The transverse-field Ising model on a 7-site fragment of the face-centred cubic lattice, at Γ = 0.5

With Pauli matrices on 7 sites, H = C − Γ Σ Xᵢ and C = Σ J ZᵢZⱼ over 14 bonds:
J = 1 on 1–2, 1–3, 1–4, 1–5, 1–6, 1–7, 2–5, 2–7, 3–6, 3–7, 4–5, 4–6, 5–7, 6–7
Bound the lowest energy E₀.

Bounds are rounded outwards (lower ones down, upper ones up), and the values g(b) are rounded down before they are summed. Errors come from the printed bounds.

C is least, −6, in 4 configurations, such as {1,5,6} down, which frustrates 1–5, 1–6, 2–7, 3–7. So −6 − 7×0.5 = −9.5 ≤ E₀ ≤ −6. Give each site half of its bonds' energy, of size at most ½Σ|J|. Xᵢ anticommutes with that, so E₀ ≥ −3×√(0.5² + 1.5²) − 2×√(0.5² + 2²) − √(0.5² + 2.5²) − √(0.5² + 3²) ≥ −14.458. That ignores frustration. Sharing out only 0.1C, and bounding the rest by C's minimum, E₀ ≥ −0.9×6 − 3×√(0.5² + 0.15²) − 2×√(0.5² + 0.2²) − √(0.5² + 0.25²) − √(0.5² + 0.3²) ≥ −9.186.

No off-diagonal element is positive, so E₀ ≥ min Hψ/ψ over configurations, for any ψ > 0 (Barta). Take ψ = r^(C/2) with r = 0.652. If flipping site i raises C by 2bᵢ, then Hψ/ψ = Σ g(bᵢ) with g(b) = −b/2 − 0.5×0.652ᵇ, which is at least −3.039 at b = 6, −2.559 at 5, −2.091 at 4, −1.639 at 3, −1.213 at 2, −0.826 at 1, −0.5 at 0, −0.267 at −1, −0.177 at −2, −0.304 at −3, −0.767 at −4, −1.744 at −5, −3.509 at −6. The worst configuration at each value of C:
C | configurations | down spins of the worst | Hψ/ψ
−6 | 4 | {1,5,6} | g(3) + 3g(2) + 3g(1) ≥ −7.756
−4 | 22 | {2,3,4} | 3g(3) + 3g(0) + g(−1) ≥ −6.684
−2 | 34 | {5,6} | 2g(4) + g(1) + 3g(−1) + g(−2) ≥ −5.986
0 | 26 | {3,5} | g(4) + g(3) + 3g(−1) + 2g(−2) ≥ −4.885
2 | 20 | {2,4} | 2g(3) + g(0) + 2g(−2) + 2g(−3) ≥ −4.74
4 | 10 | {1…6} | g(5) + 2g(−1) + 2g(−2) + g(−3) + g(−4) ≥ −4.518
6 | 4 | {5} | g(4) + 2g(−1) + 2g(−3) + 2g(−4) ≥ −4.767
8 | 6 | {4} | g(3) + 2g(−2) + 2g(−3) + g(−4) + g(−5) ≥ −5.112
14 | 2 | {} | 3g(−3) + 2g(−4) + g(−5) + g(−6) ≥ −7.699
So Barta's bound is E₀ ≥ −7.756.

The eigenvector certifies −6.75893 ≤ E₀ ≤ −6.75892. It has mean X ≈ 0.47, and weight ≈ 0.68 on the 4 minima of C. Optimized Barta and Rayleigh bounds, with sizes counted after symmetry, and errors from that upper end relative to the 0.75892 that it gains below −6:
  log ψ ∝ C (1 parameter): −7.753 (131%) and −6.549 (28%)
  a weight per bond (8 parameters): −7.283 (69%) and −6.701 (7.6%)
  + ZᵢZⱼ at distance 2 (13 parameters): −6.912 (20%) and −6.7539 (0.66%)
  + any function of each bᵢ (24 parameters, 0.1 s): −6.783 (3.2%) and −6.7564 (0.33%)
Minimizing ⟨H⟩ subject only to ⟨O†O⟩ ≥ 0 needs no enumeration. It gives −7.243 (64%; 44 moments) with O spanned by 1 and single Paulis, −7.087 (43%; 98 moments) with bond ZZ too and −6.7620 (0.41%; 522 moments, 0.4 s) with all bond strings.

The two simple lower bounds at other fields, each retuned, with wC shared out among the sites and the rest bounded by C's minimum:
Γ | w | anticommutation ≥ | r | Barta ≥ | E₀ ≤
0.25 | 0.05 | −7.60 | 0.57 | −6.72 | −6.17
1 | 0.25 | −12.37 | 0.743 | −10.30 | −9.06
3 | 0.7 | −25.10 | 0.8722 | −22.69 | −21.89
10 | 1 | −71.48 | 0.954 | −70.62 | −70.31